Lower bounds from smaller clusters, for charges (−1, −1, +2, +1, −2) of masses (2, 1.5, 1, 1, 1) in a plane

Five point charges move in a continuous plane, with H = Σ pᵢ²/2mᵢ + Σᵢ<ⱼ qᵢqⱼ/rᵢⱼ and ħ = 1. Particles 1 to 5 have charges −1, −1, +2, +1, −2 and masses 2, 1.5, 1, 1, 1. E is the bottom of the spectrum, at zero total momentum. Labels such as 13 name groups of particles. Bound E by splitting H.

Bounds are rounded outwards (lower ones down, upper ones up), with each ν in the sums over pairs rounded down. Gaps, and percentages of them, come from the printed numbers.

If H is split into pieces, E is at least the sum of their ground energies. An attraction −g/r with kinetic energy νk²/2, where the momentum k is conjugate to the separation, has the ground energy −2g²/ν. An isolated pair has ν = 1/mᵢ + 1/mⱼ:
attracting pairs | g | ν | energy alone
13 | 2 | 1.5 | −16/3
14 | 1 | 1.5 | −4/3
23 | 2 | 5/3 | −4.8
24 | 1 | 5/3 | −1.2
35 | 4 | 2 | −16
45 | 2 | 2 | −4

Drop the repulsions (12, 15, 25, 34) and divide each particle's kinetic energy equally among its attractions. Rounded down, the pairs get ν₁₃ = ν₁₄ = 7/12; ν₂₃ = ν₂₄ = 2/3; ν₃₅ = ν₄₅ = 5/6, so E ≥ −2[4/(7/12) + 1/(7/12) + 4/(2/3) + 1/(2/3) + 16/(5/6) + 4/(5/6)] ≥ −80.143. Better, particle 1 gives 0.74 to 13 and 0.26 to 14; 2 gives 0.78 to 23 and 0.22 to 24; 3 gives 0.32 to 13, 0.18 to 23 and 0.5 to 35; 4 gives 0.22 to 14, 0.2 to 24 and 0.58 to 45; 5 gives 0.89 to 35 and 0.11 to 45. Then ν₁₃ = ν₄₅ = 0.69; ν₁₄ = 0.35; ν₂₃ = 0.7; ν₂₄ = 0.3466; ν₃₅ = 1.39, and E ≥ −2[2 × 4/0.69 + 1/0.35 + 4/0.7 + 1/0.3466 + 16/1.39] ≥ −69.124.

At zero total momentum p₁ can be eliminated, and any combination Σcₙpₙ with cⱼ − cᵢ = 1 (and c₁ = 0) is conjugate to the separation of i and j. A semidefinite program picks
k₁₃ = 0.617p₂ + p₃ + 0.518p₄ + 0.711p₅, ν₁₃ = 1.016
k₁₄ = 0.438p₂ + 0.364p₃ + p₄ + 0.438p₅, ν₁₄ = 0.606
k₂₃ = −0.676p₂ + 0.324p₃ − 0.089p₄ + 0.08p₅, ν₂₃ = 1.104
k₂₄ = −0.497p₂ − 0.062p₃ + 0.503p₄ + 0.004p₅, ν₂₄ = 0.641
k₃₅ = 0.001p₂ − 0.385p₃ + 0.14p₄ + 0.615p₅, ν₃₅ = 1.76
k₄₅ = −0.005p₂ + 0.143p₃ − 0.593p₄ + 0.407p₅, ν₄₅ = 1.18
To three decimals, Σνk² is 1.166p₂² + 1.5p₃² + 1.499p₄² + 1.498p₅² + p₂·p₃ + p₂·p₄ + 0.999p₂·p₅ + p₃·p₄ + 0.999p₃·p₅ + p₄·p₅, and twice the kinetic energy is 1.167p₂² + 1.5p₃² + 1.5p₄² + 1.5p₅² + p₂·p₃ + p₂·p₄ + p₂·p₅ + p₃·p₄ + p₃·p₅ + p₄·p₅. Unrounded, the latter minus the former is positive semidefinite. So E ≥ −2[4/1.016 + 1/0.606 + 4/1.104 + 1/0.641 + 16/1.76 + 4/1.18] ≥ −46.503.

A triple can also keep part of a repulsion. Each takes a positive part of the kinetic form, which fixes its three ν (rounded here, with their shares of the isolated values; the rest of each is spent in triples that lack that pair). Its energy is at least inf (hφ)/φ for its Hamiltonian h and any φ > 0 (Barta). Here log φ is a polynomial of 255 terms in compactified distances, and Bernstein expansions verify the infimum. With optimized shares:
134: potential −0.02/r₁₃ − 0.06/r₁₄ + 0.04/r₃₄, with ν₁₃ = 0.01069 (0.71%), ν₁₄ = 0.06257 (4.2%), ν₃₄ = 0.02153 (1.1%). Its pair 14 alone would have −0.1151, and the triple is above −0.1225.
123: potential −0.02/r₁₃ − 0.02/r₂₃ + 0.02/r₁₂, with ν₁₃ = 0.01443 (0.96%), ν₂₃ = 0.01645 (0.99%), ν₁₂ = 0.00449 (0.38%). Its pair 13 alone would have −0.0554, and the triple is above −0.0627.
135: potential −1.96/r₁₃ − 1.4/r₃₅ + 2/r₁₅, with ν₁₃ = 1.2218 (81%), ν₃₅ = 0.6810 (34%), ν₁₅ = 0.4306 (29%). Its pair 13 alone would have −6.288, and the triple is above −6.4219.
235: potential −1.98/r₂₃ − 1.36/r₃₅ + 2/r₂₅, with ν₂₃ = 1.3155 (79%), ν₃₅ = 0.6712 (34%), ν₂₅ = 0.5302 (32%). Its pair 23 alone would have −5.960, and the triple is above −6.0663.
124: potential −0.94/r₁₄ − 1/r₂₄ + 0.98/r₁₂, with ν₁₄ = 0.9237 (62%), ν₂₄ = 1.0455 (63%), ν₁₂ = 0.1070 (9.2%). Its pair 14 alone would have −1.913, and the triple is above −2.4018.
345: potential −1.24/r₃₅ − 2/r₄₅ + 1.96/r₃₄, with ν₃₅ = 0.6319 (32%), ν₄₅ = 1.4603 (73%), ν₃₄ = 0.3734 (19%). Its pair 45 alone would have −5.478, and the triple is above −5.5642.
No attraction goes to 234, 145 or 245. So E ≥ −0.1225 − 0.0627 − 6.4219 − 6.0663 − 2.4018 − 5.5642 ≥ −20.640.

From above, 300 correlated Gaussians give E ≤ −17.754, in ball arithmetic. Relative to that energy:
pieces | E ≥ | gap | seconds
pairs, equal shares | −80.143 | 351% | –
pairs, tuned shares | −69.124 | 289% | –
pairs, mixed momenta | −46.503 | 162% | 0.05
triples | −20.640 | 16% | 360
Thus −20.640 ≤ E ≤ −17.754, from the row for triples. Triples close 90% of the gap that pairs leave.

The rest is uncertified. The triples' own trial energies add up to −20.302, so up to about 12% of their gap comes from bounding them, and the rest from the splitting. With the repulsions dropped, the best triples would give about −44.9. In the Gaussian state the repulsion is 1.02 (12), 3.24 (15), 2.62 (25) and 3.18 (34), or 35% of the pairs' gap of 28.749. Each triple's mean in that state exceeds its bound. The last column is the loss, relative to |E|, of the best splitting without that triple and its copies.
triple | mean | excess, over all copies | loss without it
134 | −0.0579 | 0.0646 | under 0.5%
123 | −0.0339 | 0.0288 | under 0.5%
135 | −5.7065 | 0.7154 | 28%
235 | −5.3849 | 0.6814 | 25%
124 | −1.7553 | 0.6465 | 5.2%
345 | −4.8163 | 0.7479 | 20%

The relaxations' optimal ⟨1/r⟩, beside the Gaussian state's:
pairs | coupling | pairs' optimum | triples' optimum | Gaussians
12 | +1 | dropped | 1.5 | 1.02
13 | −2 | 7.87 | 4.1 | 2.05
14 | −1 | 6.60 | 3.3 | 2.24
15 | +2 | dropped | 1.8 | 1.62
23 | −2 | 7.25 | 3.6 | 1.58
24 | −1 | 6.24 | 3.0 | 1.79
25 | +2 | dropped | 1.6 | 1.31
34 | +2 | dropped | 1.7 | 1.59
35 | −4 | 9.09 | 6.0 | 7.63
45 | −2 | 6.78 | 3.4 | 1.88